From D towards DQG, one inequality at a time: CH₃AlH, (5e, 6o)

The model geometry is Cs, with these bond lengths in Å: Al–C 1.98; C–H1, C–H2 1.10; C–H3 1.10; Al–H4 1.61. Angles: H3–C–Al 112°, H1–C–Al 111°, H4–Al–C 119°. Dihedrals: H1–C–Al–H4 121°, H3–C–Al–H4 0°. H is the Coulomb Hamiltonian of 5 electrons in the 6 natural orbitals of a ²A′ CASSCF/cc-pVDZ solution, with 9 inner orbitals (7 a′, 2 a″) kept full. This finite model is defined by its integrals in double precision, and its lower bounds say nothing about the continuum.

Orbitals (Cs labels; main atomic weights; outer means beyond the valence shells):
1 (a′): σ(C–H3); C 2p 46%, H3 1s 44%
2 (a′): σ(Al–H4); H4 1s 56%, Al 3p 22%
3 (a′): on Al; Al 3p 59%, Al 3s 31%
4 (a′): σ*(Al–H4); Al 3p 36%, H4 1s 35%
5 (a′): σ*(C–H3); H3 1s 49%, C 2p 30%
6 (a″): outer

The determinant Φ with occupations |221000⟩ and unpaired spins up lies at −282.0714 hartree. E is H's lowest doublet eigenvalue, in millihartree (mEh) from there, and −E will be called the correlation energy. Starting from the D lower bound, how much does each short violated inequality of type Q or G buy?

Energy bounds are rounded outwards (lower ones down, upper ones up). The gaps and percentages that follow come from the printed numbers.

⟨H⟩ is linear in the one- and two-electron density matrices (the moments), so its minimum under conditions that every state obeys is a lower bound, here certified in interval arithmetic. The minimizing moments are called the optimum. With annihilators a, occupations n = a†a and their total N, ⟨B†B⟩ ≥ 0 for any linear combination B of monomials aa (D), a†a† (Q) or a†a (G). With S_z = S = 1/2, the sum rules are ⟨X(N↑ − 3)⟩ = ⟨X(N↓ − 2)⟩ = ⟨XS₊⟩ = 0 for X = 1 or a†a.

Full CI (115 ²A′ functions) gives a state Ψ with the leading weights |221000⟩ 0.977, |021020⟩ 0.0075, |201200⟩ 0.0070, |201002⟩ 0.0034, |202100⟩ 0.0017, |021110⟩ 0.00089 and occupations 1.983, 1.973, 1.001, 0.020, 0.017, 0.007. Ψ proves E ≤ −35.0346 and is numerically exact, so a lower bound's gap to that is its own slack. D gives E ≥ −1572.2, a gap of 4388% of the correlation energy, and DQG gives E ≥ −35.1145 (0.23%, in 0.4 s). Each step below finds a few monomials that expose a violation in the last optimum, imposes the condition on all their combinations (a small block of its matrix), and minimizes again. Progress is given as a share of the way from D to DQG. Moments are uncertified, and those of the D optimum include the occupations 2.495, 2.399, 0.032, 0.069, 0.005, 0.000.

Step 1. The optimum violates G on orbitals 1 [σ(C–H3)] and 2 [σ(Al–H4)]. For B = a†₁↑a₂↓, B†B = (1−n₁↑)n₂↓ = n₂↓ − n₁↑n₂↓ has the mean 0.009 in Ψ, but −1.910 in that optimum. Then E ≥ −1074.4, up by 497.8, and 32% of the way.

Step 2. The optimum violates G on orbitals 1 [σ(C–H3)] and 3 [on Al]. For B = a†₁↑a₃↓, B†B = (1−n₁↑)n₃↓ = n₃↓ − n₁↑n₃↓ has the rounded mean 0.000 in Ψ, but −1.627 in that optimum. Then E ≥ −841.7, up by 232.7, and 48% of the way.

Step 3. The optimum violates G on orbitals 1 [σ(C–H3)] and 2 [σ(Al–H4)]. For B = a†₂↑a₁↓, B†B = n₁↓(1−n₂↑) = n₁↓ − n₁↓n₂↑ has the mean 0.013 in Ψ, but −1.665 in that optimum. Then E ≥ −549.5, up by 292.2, and 67% of the way.

Step 4. The optimum violates G on orbitals 1 [σ(C–H3)] and 4 [σ*(Al–H4)]. For B = a†₁↑a₄↓, B†B = (1−n₁↑)n₄↓ = n₄↓ − n₁↑n₄↓ has the mean 0.001 in Ψ, but −1.435 in that optimum. Then E ≥ −407.3, up by 142.2, and 76% of the way.

Step 5. The optimum violates G on orbitals 1 [σ(C–H3)], 2 [σ(Al–H4)] and 3 [on Al]. Take B₁ = n₁↓ and B₂ = a†₃↑a₂↑.
rounded mean of | Ψ | after step 4
B₁†B₁ = n₁↓ | 0.991 | 0.985
B₂†B₂ = n₂↑(1−n₃↑) = n₂↑ − n₂↑n₃↑ | 0.001 | 0.015
B₁†B₂ = n₁↓a†₃↑a₂↑ | 0.004 | −0.916
In the last column the cross term's size exceeds the Cauchy–Schwarz limit √(0.985×0.015) = 0.122. For B = B₁ + B₂, ⟨B†B⟩ = 0.985 + 0.015 − 2×0.916 = −0.832, against 1.000 in Ψ. Then E ≥ −395.7, up by 11.6, and 77% of the way.

Step 6. The optimum violates Q on orbitals 1 [σ(C–H3)] and 5 [σ*(C–H3)]. For B = a†₁↓a†₅↑, B†B = (1−n₁↓)(1−n₅↑) = 1 − n₁↓ − n₅↑ + n₁↓n₅↑ has the mean 0.001 in Ψ, but −0.631 in that optimum. Then E ≥ −368.3, up by 27.4, and 78% of the way.

Step 7. The optimum violates G on orbitals 1 [σ(C–H3)] and 6 [outer]. For B = a†₁↑a₆↓, B†B = (1−n₁↑)n₆↓ = n₆↓ − n₁↑n₆↓ has the rounded mean 0.000 in Ψ, but −0.926 in that optimum. Then E ≥ −362.6, up by 5.7, and 79% of the way.

Step 8. The optimum violates Q on orbitals 1 [σ(C–H3)] and 3 [on Al]. Take B₁ = a†₁↓a†₃↑ and B₂ = a†₁↑a†₁↓.
rounded mean of | Ψ | after step 7
B₁†B₁ = (1−n₁↓)(1−n₃↑) = 1 − n₁↓ − n₃↑ + n₁↓n₃↑ | 0.000 | 0.101
B₂†B₂ = (1−n₁↑)(1−n₁↓) = 1 − n₁↑ − n₁↓ + n₁↑n₁↓ | 0.009 | −0.181
B₁†B₂ = (1 − n₁↓)a†₁↑a₃↑ | 0.001 | −0.626
The last column's −0.181 for B₂ is already impossible, and the cross term makes it worse. For B = B₁ + B₂, ⟨B†B⟩ = 0.101 − 0.181 − 2×0.626 = −1.332, against 0.011 in Ψ. Then E ≥ −324.8, up by 37.8, and 81% of the way.

Step 9. The optimum violates G on orbitals 1 [σ(C–H3)], 2 [σ(Al–H4)] and 3 [on Al]. Take B₁ = a†₁↑a₃↓ and B₂ = a†₂↑a₁↓.
rounded mean of | Ψ | after step 8
B₁†B₁ = (1−n₁↑)n₃↓ = n₃↓ − n₁↑n₃↓ | 0.000 | 0.000
B₂†B₂ = n₁↓(1−n₂↑) = n₁↓ − n₁↓n₂↑ | 0.013 | 0.000
B₁†B₂ = a†₃↓a₁↑a†₂↑a₁↓ = −a†₂↑a†₃↓a₁↓a₁↑ | 0.000 | −0.846
In the last column B₁ has a mean square of about zero, which by Cauchy–Schwarz leaves no room for such a cross term. For B = B₁ + B₂, ⟨B†B⟩ = 0.000 + 0.000 − 2×0.846 = −1.692, against 0.013 in Ψ. Then E ≥ −315.9, up by 8.9, and 82% of the way.

Step 10. The optimum violates G on orbitals 1 [σ(C–H3)], 2 [σ(Al–H4)] and 3 [on Al]. Take B₁ = a†₃↑a₁↓ and B₂ = a†₂↑a₁↓.
rounded mean of | Ψ | after step 9
B₁†B₁ = n₁↓(1−n₃↑) = n₁↓ − n₁↓n₃↑ | 0.001 | 0.288
B₂†B₂ = n₁↓(1−n₂↑) = n₁↓ − n₁↓n₂↑ | 0.013 | 0.000
B₁†B₂ = −n₁↓a†₂↑a₃↑ | −0.004 | 0.610
For B = B₁ − B₂, the last column gives ⟨B†B⟩ = 0.288 + 0.000 − 2×0.610 = −0.932, against 0.022 in Ψ. Then E ≥ −283.0, up by 32.9, and 84% of the way.

Some later steps, taken in the same way:
step | type | the block's lowest eigenvalue | E ≥ | of the way | gap over −E
15 | G | −0.38 | −245.9 | 86% | 602%
20 | Q | −0.33 | −174.4 | 91% | 398%
30 | Q | −0.16 | −107.8 | 95% | 208%
40 | G | −0.12 | −88.3 | 97% | 152%

At step 10, withdrawing the block of step 1, 2, 3, 4, 5, 6, 7, 8, 9 or 10 would cost 172.2, under 0.1, under 0.1, 23.1, under 0.1, 14.1, 0.1, 57.2, 9.3 or 32.9 mEh. After step 40, the whole matrices still have an eigenvalue of −0.16 in Q and −0.31 in G.